Ising model on the garnet lattice, with J₁, J₂, J₃, W and h

The infinite garnet lattice has sites (0,2,−3), (−1,0,−2), (3,0,−2), (0,−2,−1), (2,−3,0), (−2,−1,0), (2,1,0), (−2,3,0), (0,2,1), (−3,0,2), (1,0,2), (0,−2,3), repeated with periods (4,4,4), (4,−4,4) and (−4,4,4), with metric R² = x² + y² + z². Each site has a spin σ = ±1, and H = Σ J σᵢσⱼ + Σ W σᵢσⱼσₖ − Σ h σᵢ, counting each pair once, with couplings labelled by symmetry class. W acts on every image of the equilateral triangle (2,1,0), (0,2,1), (1,0,2) (2/3 per site).

class | R² | example | pairs per site
1 | 6 | (2,1,0) to (0,2,1) | 2
2 | 14 | (−2,−1,0) to (0,2,1) | 4
3 | 16 | (2,−3,0) to (2,1,0) | 1

Bound the ground-state energy per site, E₀, for (J₁, J₂, J₃, W, h) = (4, −1, −2, 1, 3), (−4, −1, 2, −1, 2) and (3, 1, 1, 2, 25).

With spatial averages M = ⟨σ⟩, C = ⟨σᵢσⱼ⟩ and T = ⟨σᵢσⱼσₖ⟩, the energy per site is E = 2J₁C₁ + 4J₂C₂ + J₃C₃ + (2/3)WT − hM. An inequality that holds in every state of a small cluster can be averaged over all the cluster's symmetry images. That makes it a linear constraint on these moments in any configuration, periodic or not. Below, a, b, c, … are the values on a cluster's sites, in order, and brackets give the classes of their pairs. Each step adds a constraint that the last optimum violates, and minimizes E again. The steps were picked from a wider search, with the final certificate known.

For (4, −1, −2, 1, 3), E = −3M + 8C₁ − 4C₂ − 2C₃ + (2/3)T. Term by term, E ≥ −53/3 at the moments (M, C₁, C₂, C₃, T) = (1, −1, 1, 1, −1).
On the pair a (2,1,0), b (0,2,1) [in class 1], L₁ = ⟨(1−a)(1−b)⟩ = 1 − 2M + C₁ ≥ 0. It was −2 at the last optimum; now linear programming gives E ≥ −44/3 at (0, −1, 1, 1, −1).
On the equilateral triangle a (2,1,0), b (0,2,1), c (1,0,2) [all pairs in class 1], ⟨(a+b+c)²⟩ = 3 + 6C₁ ≥ 1, as the sum is odd, so L₂ = 1 + 3C₁ ≥ 0. It was −2; now E ≥ −31/3 at (1/3, −1/3, 1, 1, −1).
On (2,−3,0), (2,1,0), (1,0,2) [bc in class 1; ac in 2; ab in 3], (b+c−a)² ≥ 1 gives L₃ = 1 + C₁ − C₂ − C₃ ≥ 0. It was −4/3; now E ≥ −23/3 at (1/3, −1/3, 1, −1/3, −1).
On (−2,−1,0), (0,2,1), (1,0,2) [bc in 1; ab, ac in 2], (b+c−a)² ≥ 1 gives L₄ = 1 + C₁ − 2C₂ ≥ 0. It was −4/3; now E ≥ −19/3 at (1/3, −1/3, 1/3, 1/3, −1).
On a (−1,0,−2), b (−2,−1,0), c (2,1,0), d (−2,3,0), e (0,2,1), f (−3,0,2), g (1,0,2), add these lines, whose means follow the arrows:
  2(bf + de) + ab + cg + eg → 7C₁
  −(ad + ae + bg) − 2(be + df + ef) → −9C₂
  −fg − 2bd → −3C₃
  af − cd → 0, in a further class 4′, with R² = 20
Over 2⁷ states the least sum is −5, so L₅ = 5 + 7C₁ − 9C₂ − 3C₃ ≥ 0. It was −4/3; now E ≥ −53/9 at (1/3, −1/3, 1/9, 5/9, −1).
The certificate is E + 53/9 = (3/2)L₁ + (19/18)L₂ + L₃ + (1/3)L₅ + (2/3)(1 + T), in which no term is negative. From above, a search of periodic cells suggests σ = −1 only where z ≡ 0 mod 3 (36-site cell). Per cell 48 of 72, 64 of 144 and 8 of 36 pairs are antiparallel, which matches the optimum, so E₀ = −53/9.
Relative to the ordering energy (a uniformly random configuration’s energy minus this one’s), 53/9, the gap went 200%, 149%, 75%, 30%, 7.5%, 0, and dropping one constraint reopens it to 34% (L₁), 36% (L₂), 5.0% (L₃) or 7.5% (L₅). For general couplings the multipliers are h/2 on L₁, (12J₁ + 16J₂ + 2J₃ − 3h)/18 on L₂, (4J₂ − 3J₃)/2 on L₃, (J₃ − 4J₂)/6 on L₅ and 2W/3 on (1 + T). Varying h alone, the proof holds for 0 ≤ h ≤ 28/3.

For (−4, −1, 2, −1, 2), E = −2M − 8C₁ − 4C₂ + 2C₃ − (2/3)T. With L₁ to L₅, E ≥ −50/3 at (1, 1, 1, −1, 1).
On (2,−3,0), (2,1,0) [in class 3], L₆ = ⟨(1−a)(1−b)⟩ = 1 − 2M + C₃ ≥ 0. It was −2; now E ≥ −44/3 at (0, 1, 1, −1, 1).
On the sites of L₃, (a+b−c)² ≥ 1 gives L₇ = 1 − C₁ − C₂ + C₃ ≥ 0. It was −2; now E ≥ −38/3 at (1, 1, 1, 1, 1).
The certificate is E + 38/3 = L₆ + L₇ + 7(1 − C₁) + 3(1 − C₂) + (2/3)(1 − T). Take σ = +1 everywhere. Per cell 0 of 24, 0 of 48 and 0 of 12 pairs are antiparallel, which matches the optimum, so E₀ = −38/3.
Relative to the ordering energy, 38/3, the gap went 32%, 16%, 0, and dropping one constraint reopens it to 16% (L₇). Dropping just L₆ costs nothing. As M = 1 − (1/2)L₆ + (1/2)L₇ − (1/2)(1 − C₁) − (1/2)(1 − C₂), and M ≤ 1 always, any configuration within ε of E₀ has 1 − (1/2)ε ≤ M ≤ 1.

For (3, 1, 1, 2, 25), E = −25M + 6C₁ + 4C₂ + C₃ + (4/3)T. With L₁ to L₇, E ≥ −70/3 at (1, 1, −1, 1, −1).
On (−2,−1,0), (0,2,1) [in class 2], L₈ = ⟨(1−a)(1−b)⟩ = 1 − 2M + C₂ ≥ 0. It was −2; now E ≥ −46/3 at (1, 1, 1, 1, −1).
On (2,1,0), (0,2,1), (1,0,2), add:
  −(a + b + c) → −3M
  −(ab + ac + bc) → −3C₁
  3abc → 3T
Over 2³ states the least sum is −3, so L₉ = 1 − M − C₁ + T ≥ 0. It was −2; now E ≥ −40/3 at (1/3, −1/3, −1/3, −1/3, −1).
On the tetrahedron a (0,−2,−1), b (2,−3,0), c (2,1,0), d (1,0,2) [ab, cd in 1; ac, ad, bd in 2; bc in 3], ⟨(a+b+c+d−1)²⟩ = 5 − 8M + 4C₁ + 6C₂ + 2C₃ ≥ 1, so L₁₀ = 2 − 4M + 2C₁ + 3C₂ + C₃ ≥ 0. It was −4/3; now E ≥ −79/6 at (1/2, 0, 0, 0, −1/2).
On a (−1,0,−2), b (−4,2,−1), c (−2,−1,0), d (2,1,0), e (−2,3,0), f (0,2,1), g (−3,0,2), k (1,0,2), add:
  −3(a + b + k) − 6(e + f) − 7(c + g) → −35M
  3cg + 2ef + ac + be + dk + fk → 9C₁
  3(cf + eg + fg) + 2ck + ab + ae + af + bc + bg → 16C₂
  3ce + 2gk → 5C₃
  ag + bf − 2de → 0, in class 4′
  dfk → T
Over 2⁸ states the least sum is −16, so L₁₁ = 16 − 35M + 9C₁ + 16C₂ + 5C₃ + T ≥ 0. It was −2; now E ≥ −275/21 at (4/7, 1/7, 1/7, 1/7, −2/7).
On a cluster of 10 sites, optimized weights (not listed), checked on all 2¹⁰ states, give L₁₂ = 14 − 29M + 3C₁ + 13C₂ + 2C₃ + T ≥ 0. It was −2/7; now E ≥ −196/15 at (3/5, 1/5, 1/5, 1/5, −1/5).
The certificate is E + 196/15 = (104/15)L₁ + (4/5)L₆ + (27/10)L₈ + (37/30)L₉ + (1/10)L₁₂. Take σ = −1 only at (0,2,−7), (0,−2,−5), (3,0,−2), (5,4,−2), (0,2,1), (0,−2,3), (4,2,3), (4,−2,5), (2,1,8), (−2,3,8), (0,−2,11), (0,2,13), with periods (8,0,0), (0,8,0), (4,4,20) (60-site cell). Per cell 48 of 120, 96 of 240 and 24 of 60 pairs are antiparallel, which matches the optimum, so E₀ = −196/15.
Relative to the ordering energy, 196/15, the gap went 79%, 17%, 2.0%, 0.77%, 0.22%, 0, and dropping one constraint reopens it to 19% (L₁), 3.5% (L₆), 6.4% (L₈), 17% (L₉) or 0.22% (L₁₂). The simpler choice of σ = −1 only at (−2,1,−4), (2,3,−4), (0,−2,−1), (4,−2,1), (0,2,1), (4,2,3), (−1,0,6), (1,4,6), (4,−2,9), with periods (8,0,0), (0,8,0), (0,0,16) (48-site cell) has moments (5/8, 1/4, 1/4, 1/4, −1/8), so the certificate's nonzero term is L₁₂ = 1/4, and it lies (1/10)·(1/4) = 1/40 above the lower bound.

The searches whose results were kept took 1 s.